An exotic atom with one τ⁻, one K⁻, one π⁻ and one μ⁻ around a charge 8

One τ⁻, one K⁻, one π⁻ and one μ⁻, with masses rounded to 17, 14/3, 4/3 and 1, move in the continuum around a fixed point charge, with Coulomb forces alone: H = Σ (pᵢ²/(2mᵢ) − 8/rᵢ) + Σ 1/rᵢⱼ. Bound the lowest energy E.

Final and intermediate bounds are rounded outwards (lower ones down, upper ones up). Gaps come from the printed bounds.

1. No repulsion. The 1s orbitals have exponents 136, 112/3, 32/3 and 8 and energies −544, −448/3, −128/3 and −32, so E ≥ −544 − 448/3 − 128/3 − 32 = −768.

2. Pair projections. By Cauchy–Schwarz, 1/rᵢⱼ is at least 1/⟨rᵢⱼ⟩ times the projector on both being in 1s. For 1s exponents a and b, ⟨r⟩ = 3/(2a) + 3/(2b) − (3a² + 7ab + 3b²)/(2(a + b)³). With lengths in units of 1/8:
τ⁻K⁻: ⟨r⟩ = 3/34 + 3/(28/3) − (3·17² + 7·17·(14/3) + 3·(14/3)²)/(2·(65/3)³) ≤ 0.3366, and 8/0.3366 ≥ 23.767
τ⁻π⁻: ⟨r⟩ = 3/34 + 3/(8/3) − (3·17² + 7·17·(4/3) + 3·(4/3)²)/(2·(55/3)³) ≤ 1.130, and 8/1.130 ≥ 7.079
τ⁻μ⁻: ⟨r⟩ = 3/34 + 3/2 − (3·17² + 7·17 + 3·1²)/(2·18³) ≤ 1.504, and 8/1.504 ≥ 5.319
K⁻π⁻: ⟨r⟩ = 3/(28/3) + 3/(8/3) − (3·(14/3)² + 7·(14/3)·(4/3) + 3·(4/3)²)/(2·6³) ≤ 1.183, and 8/1.183 ≥ 6.762
K⁻μ⁻: ⟨r⟩ = 3/(28/3) + 3/2 − (3·(14/3)² + 7·(14/3) + 3·1²)/(2·(17/3)³) ≤ 1.544, and 8/1.544 ≥ 5.181
π⁻μ⁻: ⟨r⟩ = 3/(8/3) + 3/2 − (3·(4/3)² + 7·(4/3) + 3·1²)/(2·(7/3)³) ≤ 1.930, and 8/1.930 ≥ 4.145
Leaving 1s costs at least 408 for τ⁻, 112 for K⁻, 32 for π⁻ and 24 for μ⁻. The projectors commute, so it's enough to list the extra energy by how many of each species stay in 1s:
(1, 1, 1, 1): 23.767 + 7.079 + 5.319 + 6.762 + 5.181 + 4.145 = 52.253
(1, 1, 1, 0): 24 + 23.767 + 7.079 + 6.762 = 61.608
(1, 1, 0, 1): 32 + 23.767 + 5.319 + 5.181 = 66.267
(1, 0, 1, 1): 112 + 7.079 + 5.319 + 4.145 = 128.543
(0, 1, 1, 1): 408 + 6.762 + 5.181 + 4.145 = 424.088
In all other cases the excitations alone cost more than the first row. The least is at (1, 1, 1, 1), so E ≥ −768 + 52.253 ≥ −715.75.

3. A trial state. The orbital e^(−ar) has ⟨p²⟩ = a² and ⟨1/r⟩ = a, and repels e^(−br) by ab(a² + 3ab + b²)/(a + b)³. Use e^(−136r) for τ⁻, e^(−33r) for K⁻, e^(−8r) for π⁻ and e^(−6r) for μ⁻.
τ⁻: 136²/34 − 8·136 = −544
K⁻: 33²/(28/3) − 8·33 ≤ −147.32
π⁻: 8²/(8/3) − 8·8 = −40
μ⁻: 6²/2 − 8·6 = −30
τ⁻K⁻: ⟨1/r⟩ = 136·33·(136² + 3·136·33 + 33²)/169³ ≤ 30.730
τ⁻π⁻: ⟨1/r⟩ = 136·8·(136² + 3·136·8 + 8²)/144³ ≤ 7.952
τ⁻μ⁻: ⟨1/r⟩ = 136·6·(136² + 3·136·6 + 6²)/142³ ≤ 5.980
K⁻π⁻: ⟨1/r⟩ = 33·8·(33² + 3·33·8 + 8²)/41³ ≤ 7.451
K⁻μ⁻: ⟨1/r⟩ = 33·6·(33² + 3·33·6 + 6²)/39³ ≤ 5.738
π⁻μ⁻: ⟨1/r⟩ = 8·6·(8² + 3·8·6 + 6²)/14³ ≤ 4.269
E ≤ −544 − 147.32 − 40 − 30 + 30.730 + 7.952 + 5.980 + 7.451 + 5.738 + 4.269 = −699.2.

Result: −715.75 ≤ E ≤ −699.2. The gap is 24.1% of the trial energy's rise above step 1, 68.8. The trial orbitals correspond to charges of about 8.00 for τ⁻, 7.07 for K⁻, 6.00 for π⁻ and 6.00 for μ⁻.

Second case. One τ⁻, one K⁻, one π⁻ and one μ⁻, with masses rounded to 17, 14/3, 4/3 and 1, move in the continuum around a fixed point charge, with Coulomb forces alone: H = Σ (pᵢ²/(2mᵢ) − 12/rᵢ) + Σ 1/rᵢⱼ.

1. No repulsion. The 1s orbitals have exponents 204, 56, 16 and 12 and energies −1224, −336, −96 and −72, so E ≥ −1224 − 336 − 96 − 72 = −1728.

2. Pair projections. With lengths in units of 1/12:
τ⁻K⁻: ⟨r⟩ = 3/34 + 3/(28/3) − (3·17² + 7·17·(14/3) + 3·(14/3)²)/(2·(65/3)³) ≤ 0.3366, and 12/0.3366 ≥ 35.65
τ⁻π⁻: ⟨r⟩ = 3/34 + 3/(8/3) − (3·17² + 7·17·(4/3) + 3·(4/3)²)/(2·(55/3)³) ≤ 1.130, and 12/1.130 ≥ 10.61
τ⁻μ⁻: ⟨r⟩ = 3/34 + 3/2 − (3·17² + 7·17 + 3·1²)/(2·18³) ≤ 1.504, and 12/1.504 ≥ 7.97
K⁻π⁻: ⟨r⟩ = 3/(28/3) + 3/(8/3) − (3·(14/3)² + 7·(14/3)·(4/3) + 3·(4/3)²)/(2·6³) ≤ 1.183, and 12/1.183 ≥ 10.14
K⁻μ⁻: ⟨r⟩ = 3/(28/3) + 3/2 − (3·(14/3)² + 7·(14/3) + 3·1²)/(2·(17/3)³) ≤ 1.544, and 12/1.544 ≥ 7.77
π⁻μ⁻: ⟨r⟩ = 3/(8/3) + 3/2 − (3·(4/3)² + 7·(4/3) + 3·1²)/(2·(7/3)³) ≤ 1.930, and 12/1.930 ≥ 6.21
Leaving 1s costs at least 918 for τ⁻, 252 for K⁻, 72 for π⁻ and 54 for μ⁻.
(1, 1, 1, 1): 35.65 + 10.61 + 7.97 + 10.14 + 7.77 + 6.21 = 78.35
(1, 1, 1, 0): 54 + 35.65 + 10.61 + 10.14 = 110.4
(1, 1, 0, 1): 72 + 35.65 + 7.97 + 7.77 = 123.39
(1, 0, 1, 1): 252 + 10.61 + 7.97 + 6.21 = 276.79
(0, 1, 1, 1): 918 + 10.14 + 7.77 + 6.21 = 942.12
In all other cases the excitations alone cost more than the first row. The least is at (1, 1, 1, 1), so E ≥ −1728 + 78.35 ≥ −1649.7.

3. A trial state. Use e^(−203r) for τ⁻, e^(−52r) for K⁻, e^(−13r) for π⁻ and e^(−10r) for μ⁻.
τ⁻: 203²/34 − 12·203 ≤ −1223.9
K⁻: 52²/(28/3) − 12·52 ≤ −334.2
π⁻: 13²/(8/3) − 12·13 ≤ −92.6
μ⁻: 10²/2 − 12·10 = −70
τ⁻K⁻: ⟨1/r⟩ = 203·52·(203² + 3·203·52 + 52²)/255³ ≤ 48.12
τ⁻π⁻: ⟨1/r⟩ = 203·13·(203² + 3·203·13 + 13²)/216³ ≤ 12.91
τ⁻μ⁻: ⟨1/r⟩ = 203·10·(203² + 3·203·10 + 10²)/213³ ≤ 9.96
K⁻π⁻: ⟨1/r⟩ = 52·13·(52² + 3·52·13 + 13²)/65³ ≤ 12.07
K⁻μ⁻: ⟨1/r⟩ = 52·10·(52² + 3·52·10 + 10²)/62³ ≤ 9.53
π⁻μ⁻: ⟨1/r⟩ = 13·10·(13² + 3·13·10 + 10²)/23³ ≤ 7.05
E ≤ −1223.9 − 334.2 − 92.6 − 70 + 48.12 + 12.91 + 9.96 + 12.07 + 9.53 + 7.05 ≤ −1621.0.

Result: −1649.7 ≤ E ≤ −1621.0. The gap is 26.8% of the trial energy's rise above step 1, 107. The trial orbitals correspond to charges of about 11.9 for τ⁻, 11.1 for K⁻, 9.75 for π⁻ and 10.0 for μ⁻.

Third case. One τ⁻, one K⁻, one π⁻ and one μ⁻, with masses rounded to 17, 14/3, 4/3 and 1, move in the continuum around a fixed point charge, with Coulomb forces alone: H = Σ (pᵢ²/(2mᵢ) − 20/rᵢ) + Σ 1/rᵢⱼ.

1. No repulsion. The 1s orbitals have exponents 340, 280/3, 80/3 and 20 and energies −3400, −2800/3, −800/3 and −200, so E ≥ −3400 − 2800/3 − 800/3 − 200 = −4800.

2. Pair projections. With lengths in units of 1/20:
τ⁻K⁻: ⟨r⟩ = 3/34 + 3/(28/3) − (3·17² + 7·17·(14/3) + 3·(14/3)²)/(2·(65/3)³) ≤ 0.3366, and 20/0.3366 ≥ 59.41
τ⁻π⁻: ⟨r⟩ = 3/34 + 3/(8/3) − (3·17² + 7·17·(4/3) + 3·(4/3)²)/(2·(55/3)³) ≤ 1.130, and 20/1.130 ≥ 17.69
τ⁻μ⁻: ⟨r⟩ = 3/34 + 3/2 − (3·17² + 7·17 + 3·1²)/(2·18³) ≤ 1.504, and 20/1.504 ≥ 13.29
K⁻π⁻: ⟨r⟩ = 3/(28/3) + 3/(8/3) − (3·(14/3)² + 7·(14/3)·(4/3) + 3·(4/3)²)/(2·6³) ≤ 1.183, and 20/1.183 ≥ 16.90
K⁻μ⁻: ⟨r⟩ = 3/(28/3) + 3/2 − (3·(14/3)² + 7·(14/3) + 3·1²)/(2·(17/3)³) ≤ 1.544, and 20/1.544 ≥ 12.95
π⁻μ⁻: ⟨r⟩ = 3/(8/3) + 3/2 − (3·(4/3)² + 7·(4/3) + 3·1²)/(2·(7/3)³) ≤ 1.930, and 20/1.930 ≥ 10.36
Leaving 1s costs at least 2550 for τ⁻, 700 for K⁻, 200 for π⁻ and 150 for μ⁻.
(1, 1, 1, 1): 59.41 + 17.69 + 13.29 + 16.90 + 12.95 + 10.36 = 130.6
(1, 1, 1, 0): 150 + 59.41 + 17.69 + 16.90 = 244
(1, 1, 0, 1): 200 + 59.41 + 13.29 + 12.95 = 285.65
(1, 0, 1, 1): 700 + 17.69 + 13.29 + 10.36 = 741.34
(0, 1, 1, 1): 2550 + 16.90 + 12.95 + 10.36 = 2590.21
In all other cases the excitations alone cost more than the first row. The least is at (1, 1, 1, 1), so E ≥ −4800 + 130.6 = −4669.4.

3. A trial state. Use e^(−340r) for τ⁻, e^(−90r) for K⁻, e^(−24r) for π⁻ and e^(−18r) for μ⁻.
τ⁻: 340²/34 − 20·340 = −3400
K⁻: 90²/(28/3) − 20·90 ≤ −932.1
π⁻: 24²/(8/3) − 20·24 = −264
μ⁻: 18²/2 − 20·18 = −198
τ⁻K⁻: ⟨1/r⟩ = 340·90·(340² + 3·340·90 + 90²)/430³ ≤ 82.94
τ⁻π⁻: ⟨1/r⟩ = 340·24·(340² + 3·340·24 + 24²)/364³ ≤ 23.80
τ⁻μ⁻: ⟨1/r⟩ = 340·18·(340² + 3·340·18 + 18²)/358³ ≤ 17.92
K⁻π⁻: ⟨1/r⟩ = 90·24·(90² + 3·90·24 + 24²)/114³ ≤ 22.10
K⁻μ⁻: ⟨1/r⟩ = 90·18·(90² + 3·90·18 + 18²)/108³ ≤ 17.09
π⁻μ⁻: ⟨1/r⟩ = 24·18·(24² + 3·24·18 + 18²)/42³ ≤ 12.81
E ≤ −3400 − 932.1 − 264 − 198 + 82.94 + 23.80 + 17.92 + 22.10 + 17.09 + 12.81 ≤ −4617.4.

Result: −4669.4 ≤ E ≤ −4617.4. The gap is 28.5% of the trial energy's rise above step 1, 182.6. The trial orbitals correspond to charges of about 20.0 for τ⁻, 19.3 for K⁻, 18.0 for π⁻ and 18.0 for μ⁻. Each particle outside 1s adds at least 113 in step 2, where (1, 1, 1, 0) is the cheapest of all cases, so their mean number in the ground state is at most 52/113 ≤ 0.47.